Two unequal rooms joined by two doors

The hard box 0 < x < 10, 0 < y < 3 has a thin hard wall at x = 6, open for 0 < y < 1 and 2 < y < 3. Bound the lowest levels of the continuum −∇².

Bounds, including those on the lowest level's shift, are rounded outwards (lower ones down, upper ones up). Gaps, percentages and the shift come from the printed numbers.

Without the wall, the first levels are 109π²/900 = 1.195 and 34π²/225 = 1.491. With the doors shut, the first is 5π²/36 = 1.3707784. At energy E, the mode sin qy with q = mπ/3 has κ = √(q² − E), and with unit value at the wall and zero at both ends, its slope drops there by D = κ(coth 6κ + coth 4κ).

Weinstein's method lowers the levels by relaxing ψ = 0 on the wall to the single condition ∫gψ dy = 0. Take g = 3 on (1, 1.25), 2 on (1.25, 1.75) and 3 on (1.75, 2), so that G = ∫g sin qy dy = [3 cos(q) − cos(5q/4) + cos(7q/4) − 3 cos(2q)]/q. At E = 1.36:

m | κ | D | G | G²/D ≤
1 | 0.51320297i | −8.4855 | 2.3705 | −0.6622
3 | 2.917 | 5.834 | −1.4597 | 0.3653
5 | 5.104 | 10.21 | 0.204 | 0.0041
7 | 7.237 | 14.47 | 0.6728 | 0.0313
9 | 9.352 | 18.70 | −0.7867 | 0.0331
11 | 11.46 | 22.92 | 0.305 | 0.0041
13 | 13.564 | 27.13 | 0.258 | 0.0025
15 | 15.665 | 31.33 | −0.472 | 0.0072
17 | 17.764 | 35.53 | 0.277 | 0.0022
19 | 19.863 | 39.73 | 0.054 | 0.0001

The modes that the table skips have G = 0. The later terms add at most 0.0048, for a total of at most −0.2075. A negative total means that the constraint removes the one level below E, so λ₁ ≥ 1.36. From above, let ψ solve −∇²ψ = Eψ in each room. Across the doors it is piecewise linear, with 0 at the ends and 1 at 0.5 and 1 at 2.5. Its transform is F = [4 sin(q/2) − 2 sin(q) − 2 sin(2q) + 4 sin(5q/2)]/q². At E = 1.37:

m | κ | D | F | F²D ≤
1 | 0.5228549i | −117.45 | 0.48868 | −28.04
3 | 2.9154 | 5.831 | 0.811 | 3.84
5 | 5.103 | 10.21 | 0.272 | 0.76
7 | 7.236 | 14.47 | −0.139 | 0.28
9 | 9.352 | 18.70 | −0.090 | 0.16
11 | 11.46 | 22.92 | −0.004 | 0.01
13 | 13.563 | 27.13 | 0.003 | 0.01
15 | 15.664 | 31.33 | 0.032 | 0.04
17 | 17.764 | 35.53 | 0.0236 | 0.02
19 | 19.86 | 39.72 | −0.019 | 0.02

The modes that the table skips have F = 0. The later terms add at most 0.05, for a total of at most −22.85. This has the sign of ∫|∇ψ|² − Eψ², so λ₁ ≤ 1.37. With several functions of each kind the sums become matrices, whose negative eigenvalues count the levels. The first row below starts afresh, with a constant g on each piece of wall and a single hat function in each door, and later rows subdivide these, most finely near the wall's tips.

functions g, ψ | λ₁ | λ₂ | λ₃ | λ₄ | λ₁'s gap/shift | time
1, 2 | 1.3628 to 1.3666 | 1.687 to 1.700 | 2.162 to 2.177 | 3.380 to 3.462 | 57% | 90 ms
4, 4 | 1.3633 to 1.3651 | 1.689 to 1.695 | 2.164 to 2.171 | 3.392 to 3.430 | 27% | 0.1 s
8, 10 | 1.36385 to 1.36429 | 1.690 to 1.692 | 2.166 to 2.169 | 3.403 to 3.413 | 6.6% | 0.2 s
18, 24 | 1.364039 to 1.364074 | 1.691 to 1.692 | 2.167 to 2.168 | 3.407 to 3.408 | 0.52% | 0.2 s

The shift of λ₁ from the shut room is 0.006704 to 0.006740, and the table divides by the first. That is 3.8% of what removing the wall would give, with 67% of it open.